Zero-point energy of ⁹Be³¹P⁺ from local energies

The ³Σ⁻ state of ⁹Be³¹P⁺, not rotating and with electron spin ignored, is modelled in cm⁻¹ on the whole line by

H = −5.433 d²/dx² + V, V = 16390y² − 600y³ + 600y⁴, y = 1 − e⁻ˣ < 1.

Here x = 1.5(r − 2.059) for a bond length r in Å, and the reduced mass 6.981 u gives the kinetic coefficient K = 5.433. V was fitted to CCSD(T)/def2-TZVPP energies from 1.74 to 2.58 Å (rms error 9 cm⁻¹ about its unrounded minimum) and made to keep a single well outside that range; the rounded numbers define H.

Enclose the lowest eigenvalue E₀, and test the spectroscopic formulas for ⁹Be³¹P⁺ against it. All claims are about this model, not about experiment.

Bounds, including any figure marked "at least", are rounded outwards (lower ones down, upper ones up). Slacks and percentages come from the printed numbers.

Expanding, V = 16390(x² − 1.037x³ + 0.6749x⁴ + …). Perturbation theory then gives levels Y₀₀ + ωₑ(v + ½) − ωₑxₑ(v + ½)², with ωₑ = 2√(5.433·16390) = 596.81444, ωₑxₑ = 5.44665 and Dunham's constant Y₀₀ = 0.09785.

A Morse curve D(y − η)² has levels (2v + 1)√(KD)(1 − η) − K(v + ½)². With D = 16245 and η = 8×10⁻⁵, V minus that curve is about −0.000104 + 2.599y + 145y² − 600y³ + 600y⁴, which is at least −0.02 (lowest at y = −0.009). So

E₀ ≥ √(5.433·16245)·0.99992 − 5.433/4 − 0.02 ≥ 295.6.

For A = d/dx + W(y), H = K A†A + U with U = V − KW² + K(1 − y)dW/dy, so E₀ ≥ min U. A linear W repeats the Morse comparison. A term wy² in W would cancel the −600y³ at w ≈ −1.00, and keeps U bounded below for |w| < √(600/5.433) = 10.5. Take

W = −0.51827 + 54.95y − 1.003y²,
U ≈ 297.084 + 0.01018y − 9.707y² − 1.122y³ + 594.5y⁴.

U has minima 297.0443 at y = −0.090 and 297.0445 at y = 0.091, so E₀ ≥ 297.044. That removes 94% of the Morse bound's slack. It is still 0.098 under the best upper bound below, 297.142210. In an uncertified grid solution the discarded K⟨A†A⟩ accounts for 9.7×10⁻⁵ cm⁻¹, and the rest is the mean of U above the bound.

From above, take φ = exp(−54.47x − 55e⁻ˣ). Integrating by parts, 110⟨yⁿ⁺¹⟩ = (1.06 − n)⟨yⁿ⟩ + n⟨yⁿ⁻¹⟩, so ⟨y⟩ = 0.009636, ⟨y²⟩ = 0.0090961653, ⟨y³⟩ = 9.748×10⁻⁵ and ⟨y⁴⟩ = 0.00024636. The kinetic energy is 5.433·54.47/2, and

E₀ ≤ ⟨H⟩ ≈ 147.96776 + 149.08615 − 0.05849 + 0.14781, at most 297.1433.

The local energy Hφ/φ ≈ 297.29 + 17.93y − 44.83y² − 600y³ + 600y⁴ has variance σ² = 1.9312. Also V ≥ 16250(y − 0.0002)² − 1, which puts E₁ above 877.9. Temple's inequality, E₀ ≥ ⟨H⟩ − σ²/(E₁ − ⟨H⟩), then lowers ⟨H⟩ by 1.9312/(877.9 − 297.1433) ≈ 0.00333, to E₀ ≥ 297.1399.

Now multiply φ by a polynomial F(y). Any positive ψ gives Barta's bound E₀ ≥ min Hψ/ψ, which is the factorization with W = −ψ′/ψ; a linear program chooses F for it. Temple's bound uses the F of lowest energy (Ritz's). Each slack is the distance below 297.142210, relative to the anharmonic shift |E₀ − ωₑ/2| = 1.27.

degree ≤ | Barta | slack | Temple | slack | Ritz (upper) | time
0 | 221.3 | 5970% | 297.1399 | 0.18% | 297.1433 | 200 ms
2 | 270.3 | 2110% | 297.1399 | 0.18% | 297.14321 | 600 ms
4 | none better | – | 297.142209 | 7.9×10⁻⁵% | 297.142210 | 600 ms
6 | none better | – | 297.142209 | 7.9×10⁻⁵% | 297.142210 | 900 ms
8 | none better | – | 297.142209 | 7.9×10⁻⁵% | 297.142210 | 1.8 s

As x → ∞ (y → 1) the local energy tends to V(1) − Kp² = 16390 − 5.433·54.47² = 270.3927703 for every F that is positive at y = 1, because φ decays faster than the true state. No Barta bound of this form can pass that value.

No Barta bound in the table passes Temple's for φ alone. For ⁹Be³¹P⁺ the best enclosure is 297.142209 ≤ E₀ ≤ 297.142210 cm⁻¹. Hence ωₑ/2 = 298.41 is too high by at least 1.2, ωₑ/2 − ωₑxₑ/4 = 297.0456 is too low by at least 0.096 and ωₑ/2 − ωₑxₑ/4 + Y₀₀ = 297.14341 is too high by at least 0.0012.

Gaps and ratios use the printed bounds unless stated. Intermediate decimals and uncertified values are each rounded from full precision. The final lower bound is the table's at degree 4, and the worked certificates are lower rungs.